Certifying the spin gap of a C₁₂H₁₂ non-Kekulé diradical with one hexagon in the Hubbard model

The molecule is C₁₂H₁₂, with the SMILES [CH2]C(=C)C=Cc1ccc([CH2])cc1. Its 12 carbons, numbered in that order, have one π orbital each, and the 12 bonds are 1–2–3, 4–5–…–10, 11–12, 2–4, 6–12 and 9–11. The Hamiltonian is H = −t Σ hᵢⱼ + U Σ nᵢ↑nᵢ↓, where hᵢⱼ = Σσ (c†ᵢσ cⱼσ + h.c.) hops along a bond. Here t = 1 and U = 2, so energies are in units of t.

For 12 π electrons in this finite lattice model, E(S) is the lowest energy with total spin S. Which spin lies lowest, and by how much?

Bounds are rounded outwards (lower ones down, upper ones up). Gaps and ratios come from the rounded numbers.

The Hückel levels are ±2.213, ±1.868, ±1.467, ±1, ±0.680 and 0 (twice), so 12 free electrons leave an open shell, with two in the two orbitals at 0. That level is spanned by |1⟩ − |3⟩ and |1⟩ − |4⟩ + |6⟩ − |8⟩ + 2|10⟩ − |11⟩. Atoms 1, 3, 4, 6, 8, 10 and 11 form one sublattice, against five in the other, so Lieb's theorem gives S = 1, but not the size of the gap. The table has the first four of the seven possible spins.

S | multiplets | free electrons | E(S) ≤ (Lanczos vector)
0 | 226,512 | −14.46 | −9.7040
1 | 382,239 | −14.46 | −9.7480
2 | 196,625 | −13.10 | −8.8558
3 | 44,044 | −11.10 | −7.5261

The trial states suggest Δ = E(0) − E(1) ≈ 0.0440, but a positive lower bound on Δ needs a lower bound on E(0) above −9.7480. We minimize ⟨H⟩ over moments for which ⟨A†B⟩ is a positive semidefinite matrix, and verify the dual solution in interval arithmetic. The sector enters as ⟨A†Z⟩ = 0 for Z = Σnᵢ − 12 and the total Sᶻ − S and S⁺, which annihilate a multiplet's top state. Moments are averaged over particle–hole conjugation and the four permutations of the atoms that preserve H. Rung 0 draws A and B from 1, cᵢσ, nᵢ, nᵢ↑nᵢ↓, cᵢ↑cᵢ↓ and the spins Sᵢ, and each later rung adds a family, all together with adjoints, spin-rotated images and i ↔ j.

rung | added | moments | seconds | E(0) ≥ | E(1) ≥ | Δ ≥ | Δ ≤
0 | – | 190 and 335 | 0.4 | −14.4553 | −14.4553 | −4.7073 | 4.7513
1 | nᵢ↓cᵢ↑ on the 12 atoms | 246 and 452 | 0.5 | −10.4283 | −10.1938 | −0.6803 | 0.4898
2 | Sᶻᵢcⱼ↑ + S⁻ᵢcⱼ↓ on the 12 bonds | 431 and 850 | 1.7 | −10.0328 | −9.9405 | −0.2848 | 0.2365
3 | Sᶻᵢcₖ↑ + S⁻ᵢcₖ↓ on the 15 pairs i, k two bonds apart | 793 and 1614 | 5.6 | −9.9116 | −9.8708 | −0.1636 | 0.1668
4 | c†ᵢσ cⱼσ′ and cᵢσ cⱼσ′ on the 12 bonds | 1009 and 2101 | 11 | −9.9067 | −9.8639 | −0.1587 | 0.1599
5 | nᵢcⱼ↑ on the 12 bonds | 1385 and 2896 | 25 | −9.8970 | −9.8523 | −0.1490 | 0.1483
6 | c†ⱼ↓cᵢ↑cᵢ↓ on the 12 bonds | 1859 and 3887 | 48 | −9.8632 | −9.8147 | −0.1152 | 0.1107

No rung proves Δ > 0: the last leaves 0.1592 between the bounds on E(0), which is 3.6 times the expected gap. The differences of each rung's two lower bounds, −0.2345, −0.0923, −0.0408, −0.0428, −0.0447 and −0.0485 from rung 1 on, are only estimates, and rungs 1, 2, 3, 4, 5 and 6 have the sign opposite to the trial states'.

Fixing Sᶻ = 0 alone could never prove this order, since the triplet has such a component too. At rung 4 the bound with no condition on the spin is −9.9128, against −9.9067 for S = 0.

Some uncertified moments at rung 6, beside the symmetry-averaged trial states', are:

moment | S = 0, optimum | S = 0, trial | S = 1, optimum | S = 1, trial
⟨Sᶻ₁⟩ | 0.000 | 0.000 | 0.305 | 0.306
⟨Sᶻ₂⟩ | 0.000 | 0.000 | −0.067 | −0.073
⟨Sᶻ₄⟩ | 0.000 | 0.000 | 0.090 | 0.091
⟨Sᶻ₅⟩ | 0.000 | 0.000 | −0.044 | −0.060
⟨Sᶻ₆⟩ | 0.000 | 0.000 | 0.068 | 0.077
⟨Sᶻ₇⟩ | 0.000 | 0.000 | −0.030 | −0.042
⟨Sᶻ₈⟩ | 0.000 | 0.000 | 0.077 | 0.086
⟨Sᶻ₉⟩ | 0.000 | 0.000 | −0.041 | −0.053
⟨h₁₂⟩ | 1.158 | 1.207 | 1.165 | 1.181
⟨h₂₄⟩ | 0.862 | 0.729 | 0.842 | 0.807
⟨h₄₅⟩ | 1.421 | 1.558 | 1.431 | 1.478
⟨h₅₆⟩ | 0.933 | 0.783 | 0.918 | 0.881
⟨h₆₇⟩ | 1.061 | 1.131 | 1.069 | 1.085
⟨h₇₈⟩ | 1.372 | 1.324 | 1.360 | 1.366
⟨h₈₉⟩ | 1.003 | 1.057 | 1.011 | 1.015
⟨h₉,₁₀⟩ | 1.161 | 1.050 | 1.135 | 1.133
electrons per orbital at −1.000 | 1.918 | 1.927 | 1.916 | 1.926
electrons per orbital at −0.680 | 1.859 | 1.857 | 1.838 | 1.865
electrons per orbital at 0.000 | 1.000 | 1.000 | 1.000 | 1.000
electrons per orbital at 0.680 | 0.141 | 0.143 | 0.162 | 0.134

For other values of U the first rungs give these lower bounds on Δ.

U | E(1) ≤ | E(0) ≤ | difference | rung 1 | rung 2 | rung 3 | rung 4
1 | −11.884 | −11.849 | 0.035 | −0.326 | −0.130 | −0.073 | −0.071
4 | −6.696 | −6.647 | 0.049 | −1.196 | −0.526 | −0.288 | −0.281
8 | −3.814 | −3.772 | 0.042 | −1.283 | −0.538 | −0.244 | −0.238
16 | −1.985 | −1.961 | 0.024 | −0.869 | −0.332 | −0.117 | −0.115